Seven impenetrable particles of unequal masses

Point particles of masses 2, 3, 3, 2, 4, 3 and 3 keep that order in a hard box of length 1. H = −Σ(1/mᵢ)∂ᵢ², and ψ vanishes at every contact, so this is a billiard in a 7-simplex. Bound its ground energy E, in units of π².

Bounds are rounded outwards (lower ones down, upper ones up). Percentages come from the printed bounds.

Equal masses m are free fermions with E = 140/m, and adding mass lowers E, so 35 ≤ E ≤ 70.

Let s₀, …, s₇ be the gaps. Their product φ is positive, and its local energy Hφ/φ, whose minimum is a lower bound (Barta), is 1/(s₀s₁) + 2/(3s₁s₂) + 2/(3s₂s₃) + 1/(s₃s₄) + 1/(2s₄s₅) + 2/(3s₅s₆) + 2/(3s₆s₇). Apply AM–GM with the weights (8, 5, 5, 7, 4, 5, 7)/41. The resulting monomial is least at s = (8, 13, 10, 12, 11, 9, 12, 7)/82, so π²E ≥ 8×41³/(7⁷·8⁸·9⁹·10¹⁰·11¹¹·12²⁴·13¹³·14⁷·15¹⁵·16¹²·21⁷)^(1/41), or E ≥ 31.97.

Dropping the kinetic energy of every (k + 1)-th particle turns it into a wall that may stand anywhere. A block between walls costs e/length², and by Hölder the blocks together cost at least (Σ∛e)³. Unequal blocks are triangles and tetrahedra, certified by finite elements. Their e and all cube roots are rounded down.

k | frozen particles | blocks' masses and e | cost
1 | 1, 3, 5, 7 | (3) 1/3; (2) 1/2; (3) 1/3 | (0.693 + 0.793 + 0.693)³ ≥ 10.34
1 | 2, 4, 6 | (2) 1/2; (3) 1/3; (4) 1/4; (3) 1/3 | (0.793 + 0.693 + 0.629 + 0.693)³ ≥ 22.14
2 | 1, 4, 7 | (3, 3) 5/3; (4, 3) 1.450 | (1.185 + 1.131)³ ≥ 12.42
2 | 2, 5 | (2) 1/2; (3, 2) 2.062; (3, 3) 5/3 | (0.793 + 1.272 + 1.185)³ ≥ 34.32
2 | 3, 6 | (2, 3) 2.062; (2, 4) 1.821; (3) 1/3 | (1.272 + 1.221 + 0.693)³ ≥ 32.33
3 | 1, 5 | (3, 3, 2) 5.427; (3, 3) 5/3 | (1.757 + 1.185)³ ≥ 25.46
3 | 2, 6 | (2) 1/2; (3, 2, 4) 4.873; (3) 1/3 | (0.793 + 1.695 + 0.693)³ ≥ 32.18
3 | 3, 7 | (2, 3) 2.062; (2, 4, 3) 5.043 | (1.272 + 1.714)³ ≥ 26.62
3 | 4 | (2, 3, 3) 5.427; (4, 3, 3) 4.237 | (1.757 + 1.618)³ ≥ 38.44

Each particle moves in k of its k + 1 rows, so E ≥ 10.34 + 22.14 ≥ 32.48, E ≥ (12.42 + 34.32 + 32.33)/2 ≥ 39.53 and E ≥ (25.46 + 32.18 + 26.62 + 38.44)/3 ≥ 40.90. From above, try Πsᵃ, with a power a for each gap.

gap | adjacent Σ1/m | a | Σ(1/m)/(2a − 1) | mean s
s₀ | 1/2 | 5/4 | 1/3 | 3.5/31 = 0.113
s₁ | 1/2 + 1/3 = 5/6 | 3/2 | 5/12 | 4/31 = 0.129
s₂ | 1/3 + 1/3 = 2/3 | 3/2 | 1/3 | 4/31 = 0.129
s₃ | 1/3 + 1/2 = 5/6 | 3/2 | 5/12 | 4/31 = 0.129
s₄ | 1/2 + 1/4 = 3/4 | 3/2 | 3/8 | 4/31 = 0.129
s₅ | 1/4 + 1/3 = 7/12 | 3/2 | 7/24 | 4/31 = 0.129
s₆ | 1/3 + 1/3 = 2/3 | 3/2 | 1/3 | 4/31 = 0.129
s₇ | 1/3 | 5/4 | 2/9 | 3.5/31 = 0.113

With Σ(2a + 1) = 31 and the fourth column's sum, Dirichlet's integral gives π²E ≤ 30×29×(49/18)/4. A polynomial factor improves on it:

degree | terms | E ≤ | excess over 40.90 | time
0 | 1 | 60.00 | 47% | 6 ms
1 | 8 | 59.25 | 45% | 6 ms
2 | 36 | 55.12 | 35% | 9 ms
3 | 120 | 54.11 | 32% | 30 ms

So 40.90 ≤ E ≤ 54.11, where the lower bound is that of k = 3. The last trial state has the mean gaps (0.115, 0.137, 0.129, 0.138, 0.133, 0.122, 0.126, 0.100).